Counting the bound states of a sech-type well in three-dimensional hyperbolic space

(a) A particle in three-dimensional hyperbolic space of curvature −1 has H = −∇² + V with V = −sech²r − 4 sech⁴r (ħ²/2m = 1), where r is the distance from a fixed point. How many levels E₀ < E₁ < … lie below the continuum among radial states? Also enclose the highest of them.
(b) As in (a), with V = −sech²r − 8 sech⁴r.

Bounds are rounded outwards (lower ones down, upper ones up). Gaps and percentages come from the rounded numbers as printed.

(a) All levels below are those among radial states. Here ∇²ψ = ψ″ + 2ψ′ coth r, with weight sinh²r. Put y = sech²r ∈ (0, 1], so that y′ = −2y tanh r, tanh²r = 1 − y and V = −y − 4y². The continuum starts at 1, which is also the min–max value of any level that doesn't exist.

The Pöschl–Teller potential V₀ = −6y has levels eₙ = 1 − (1 − 2n)² for n < 1/2, and a continuum from 1. Since
  V − V₀ = 5y − 4y² = y(5 − 4y) ≥ 0
min–max gives E₁ ≥ 1. So there is at most one level among radial states.

The state ψ = (sech r)^a has ⟨yⁿ⁺¹⟩/⟨yⁿ⟩ = 2(a + n − 1)/(2a + 2n + 1), and kinetic energy 3a²/(2a + 1). So ⟨H⟩ = 3a²/(2a + 1) − 2(a − 1)/(2a + 1) − 16a(a − 1)/((2a + 1)(2a + 3)), which has a minimum near a = 1.37, and a = 4/3 gives E₀ ≤ 16/11 − 2/11 − 64/187 = 174/187 < 0.9305. That is below 1, so the count among radial states is exactly one.

For real W(r), integrating ‖ψ′ + Wψ‖² by parts gives H = A†A + U, with A = d/dr + W and U = V + div W − W², where div W = W′ + 2W coth r. As A†A ≥ 0, E₀ ≥ inf U, and a number lies under U if the difference can be written with no negative term. With W = (a + by) tanh r, U = 2a − a² + (a² − 2ab + a − 1)y + (2ab − b² + 3b − 4)y² + b²y³, and inf U is largest near a = 1.30 and b = 0.710. For W = (13/10 + 7y/10) tanh r,
  div W = 13/5 + 13y/10 + 21y²/10 and W² = 169/100 + 13y/100 − 133y²/100 − 49y³/100
  U = 91/100 + 17y/100 − 57y²/100 + 49y³/100
  U − 91/100 = 17y/100 − 57y²/100 + 49y³/100 = (49/100)y(y − 57/98)² + 83y/19600 ≥ 0
so E₀ ≥ 91/100 = 0.91.

So 0.9100 ≤ E₀ ≤ 0.9305, a gap of 25% of its binding energy (0.0821). Numerically (uncertified) E₀ ≈ 0.91792. On the same scale the lower bound misses it by 9.6%, and the upper by 15%.

(b) Put y = sech²r ∈ (0, 1], so that y′ = −2y tanh r, tanh²r = 1 − y and V = −y − 8y².

The Pöschl–Teller potential V₀ = −88y/9 has levels eₙ = 1 − (5/3 − 2n)² for n < 5/6, and a continuum from 1. Since
  V − V₀ = 79y/9 − 8y² = y(79/9 − 8y) ≥ 0
min–max gives E₁ ≥ 1. So there is at most one level among radial states.

Take ψ = (1 + 3y/4)φ with φ = sech²r, so that ψ′/φ = (−2 − 3y) tanh r. Averaging over the normalized φ², ⟨yⁿ⁺¹⟩/⟨yⁿ⟩ = 2(n + 1)/(2n + 5), so ⟨y⟩ = 2/5, ⟨y²⟩ = 8/35, ⟨y³⟩ = 16/105 and ⟨y⁴⟩ = 128/1155. Then
  norm = ⟨1 + 3y/2 + 9y²/16⟩ = 1 + 3/5 + 9/70 = 121/70
  kinetic = ⟨4 + 8y − 3y² − 9y³⟩ = 4 + 16/5 − 24/35 − 48/35 = 36/7
  potential = ⟨−y − 19y²/2 − 201y³/16 − 9y⁴/2⟩ = −2/5 − 76/35 − 67/35 − 192/385 = −1919/385
and E₀ ≤ (36/7 − 1919/385)/(121/70) = 122/1331 < 0.0917. That is below 1, so the count among radial states is exactly one.

With W = (a + by) tanh r, U = 2a − a² + (a² − 2ab + a − 1)y + (2ab − b² + 3b − 8)y² + b²y³, and inf U is largest near a = 1.97 and b = 1.10. For W = (59/30 + 11y/10) tanh r,
  div W = 59/15 + 59y/30 + 33y²/10 and W² = 3481/900 + 413y/900 − 187y²/60 − 121y³/100
  U = 59/900 + 457y/900 − 19y²/12 + 121y³/100
  U − 1/18 = 1/100 + 457y/900 − 19y²/12 + 121y³/100 = (y − 2/3)²(9/400 + 121y/100) + 3y²/400 ≥ 0
so E₀ ≥ 1/18 > 0.0555.

So 0.0555 ≤ E₀ ≤ 0.0917, a gap of 4.0% of its binding energy (0.910). Numerically (uncertified) E₀ ≈ 0.08998. On the same scale the lower bound misses it by 3.8%, and the upper by 0.19%.